The 5dσ level of FN¹⁵⁺ at R = 4 bohr

An electron in ℝ³ has H = −½Δ − 9/r_A − 7/r_B in atomic units, with A and B fixed 4 apart. In ξ = (r_A+r_B)/4 and η = (r_B−r_A)/4, 5dσ has axial angular momentum m = 0, 2 nodes in ξ and 2 nodes in η. We enclose the 5dσ eigenvalue E.

Bounds are rounded outwards (lower ones down, upper ones up). Gaps and percentages come from the printed numbers, unless stated otherwise.

At R = 0 the level is the 5d state of charge 16, at −128/25. 3sσ, 4pσ and 5dσ never cross, so at large R they end at −9/2 (n = 3 on A), −49/18 (n = 3 on B) and −81/32 (n = 4 on A), 5dσ with parabolic numbers n₁ = 2, n₂ = 1.

With E = −(1/8)p², 2r_Ar_B(H−E) splits into
X = −∂(ξ²−1)∂ + p²(ξ²−1) − 64ξ on ξ > 1 and Y = −∂(1−η²)∂ + p²(1−η²) − 8η on |η| < 1.
Let α be X's third eigenvalue, and β Y's third. Both grow with p, and they cancel at the p of 5dσ. So any p and λ with α ≥ λ ≥ −β prove E ≥ −(1/8)p², and the reverse inequalities prove the reverse.

For a lower bound take p = 5.7 and λ = −22.4, and put ν = 64/2p = 320/57 and x = 11.4(ξ−1). Expand in Laguerre functions, f = e^(−x/2) Σ cₖLₖ(x). X is the diagonal 22.8(k+1/2) − ν(ν−1) − 64, plus D†D with D = x d/dx + x/2 − 263/57. D†D is a sum of squares that link neighbouring k. Dropping the squares that reach k ≥ 4 can only lower X + 22.4. It leaves a diagonal tail ≥ 35.0 and this form, exact in the proof and rounded here:
−56.10c₀² − 33.30c₁² − 10.50c₂² + 12.30c₃² + (4.614c₀ + c₁)² + (3.614c₁ + 2c₂)² + (2.614c₂ + 3c₃)².
Gaussian elimination, here and below on the exact form, gives the pivots −34.8 (c₀), −18.6 (c₁), 3.13 (c₂), 1.67 (c₃). Each negative one counts an eigenvalue under λ, and with 2 negative pivots, α ≥ −22.4.

On series Σ (2l+1)uₗPₗ(η) of Legendre polynomials, Y − 22.4 has the form Σ [(2l+1)(l²+l−30.4)uₗ² + 8(l+1)(uₗ−uₗ₊₁)² + 32.49(l+1)(l+2)(uₗ−uₗ₊₂)²/(2l+3)]. Dropping the squares that reach l ≥ 8 leaves a tail ≥ 41.6 and this symmetric 8×8 band matrix:
l | diagonal | to l+1 | to l+2 | pivot
0 | −0.74 | −8 | −21.66 | −0.740
1 | −22.21 | −16 | −38.99 | 64.3
2 | −4.643 | −24 | −55.70 | −111
3 | 38.39 | −32 | −72.2 | 120
4 | 122.7 | −40 | −88.61 | 88.7
5 | 260.8 | −48 | −105.0 | 123
6 | 343.4 | −56 | – | 95.8
7 | 545.0 | – | – | 133
With 2 negative pivots, β ≥ 22.4 and E ≥ −(1/8)(5.7)² ≥ −4.062.

For an upper bound keep every square, but set the coefficients with k ≥ 4 or l ≥ 8 to zero, which can only raise α and β. At p = 5.65, λ = −22.7 and ν = 640/113, X + 22.7 gives
−56.41c₀² − 33.81c₁² − 11.21c₂² + 11.39c₃² + (4.664c₀ + c₁)² + (3.664c₁ + 2c₂)² + (2.664c₂ + 3c₃)² + (1.664c₃)²,
with pivots −34.7 (c₀), −18.8 (c₁), 2.74 (c₂), −0.128 (c₃), so α < −22.7. Y − 22.7 gives Σ [(2l+1)(l²+l−30.7)uₗ² + 8(l+1)(uₗ−uₗ₊₁)² + 31.9225(l+1)(l+2)(uₗ−uₗ₊₂)²/(2l+3)]:
l | diagonal | to l+1 | to l+2 | pivot
0 | −1.418 | −8 | −21.28 | −1.42
1 | −23.79 | −16 | −38.31 | 21.3
2 | −7.494 | −24 | −54.72 | −196
3 | 34.35 | −32 | −70.94 | 101
4 | 117.5 | −40 | −87.06 | 73.3
5 | 254.4 | −48 | −103.1 | 83.0
6 | 457.1 | −56 | – | 44.8
7 | 737.8 | – | – | −840
With 3 negative pivots, β < 22.7 and E < −3.990.

Keeping N Laguerre and L Legendre terms, and tuning p, gives these bounds on E. The spreads are the distances between the two bounds on α, and on β, at the true p.
N | L | α spread | β spread | lower | upper | gap/(−E) | time
0 | 0 | – | – | −7.71 | none | – | 5 ms
4 | 4 | 0.3 | 17 | −5.11 | −3.65 | 36% | 8 ms
4 | 6 | 0.3 | 4 | −4.27 | −3.94 | 8.2% | 7 ms
4 | 8 | 0.3 | 0.4 | −4.041 | −3.997 | 1.1% | 8 ms
5 | 10 | 0.0007 | 0.007 | −4.00608 | −4.00557 | 0.013% | 7 ms
5 | 12 | 0.0007 | 5×10⁻⁵ | −4.005657 | −4.005604 | 0.0013% | 7 ms
6 | 12 | 3×10⁻⁷ | 5×10⁻⁵ | −4.0056230 | −4.0056195 | 8.7×10⁻⁵% | 6 ms
6 | 14 | 3×10⁻⁷ | 2×10⁻⁷ | −4.005619796 | −4.005619762 | 8.5×10⁻⁷% | 8 ms
The first row, with no squares, solves 10p + 32/p − 1024/p² = 66. With long cuts but one whole group of squares omitted, the bound is −5.64 without p²(1−η²) (41% too low), −4.67 without D†D (17% too low) and −4.24 without 8(1−η) (5.9% too low).

Uncertified, the eigenfunctions of X and Y for 5dσ have ⟨ξ⟩ = 1.483, ⟨ξ²⟩ = 2.358, ⟨η⟩ = 0.664 and ⟨η²⟩ = 0.500. So ⟨1/r_A⟩ = (1/2)(1.483 + 0.664)/(2.358 − 0.500) = 0.578, ⟨1/r_B⟩ = (1/2)(1.483 − 0.664)/(2.358 − 0.500) = 0.220. Their unrounded values give ⟨−½Δ⟩ = 2.74 and, by the virial theorem, dE/dR = 0.32.

Changing B's charge at R = 4, cuts that reach a gap of 0.01% before rounding give:
Z_B | p | N | L | E
0 | 3.6 | 5 | 11 | [−1.6202, −1.6199]
1.75 | 4.0 | 5 | 11 | [−2.0000, −1.9997]
3.5 | 4.4 | 5 | 11 | [−2.4163, −2.4161]
5.25 | 5.0 | 5 | 9 | [−3.1586, −3.1584]
7 | 5.7 | 5 | 11 | [−4.0057, −4.0056]
8.75 | 5.9 | 5 | 11 | [−4.4078, −4.4075]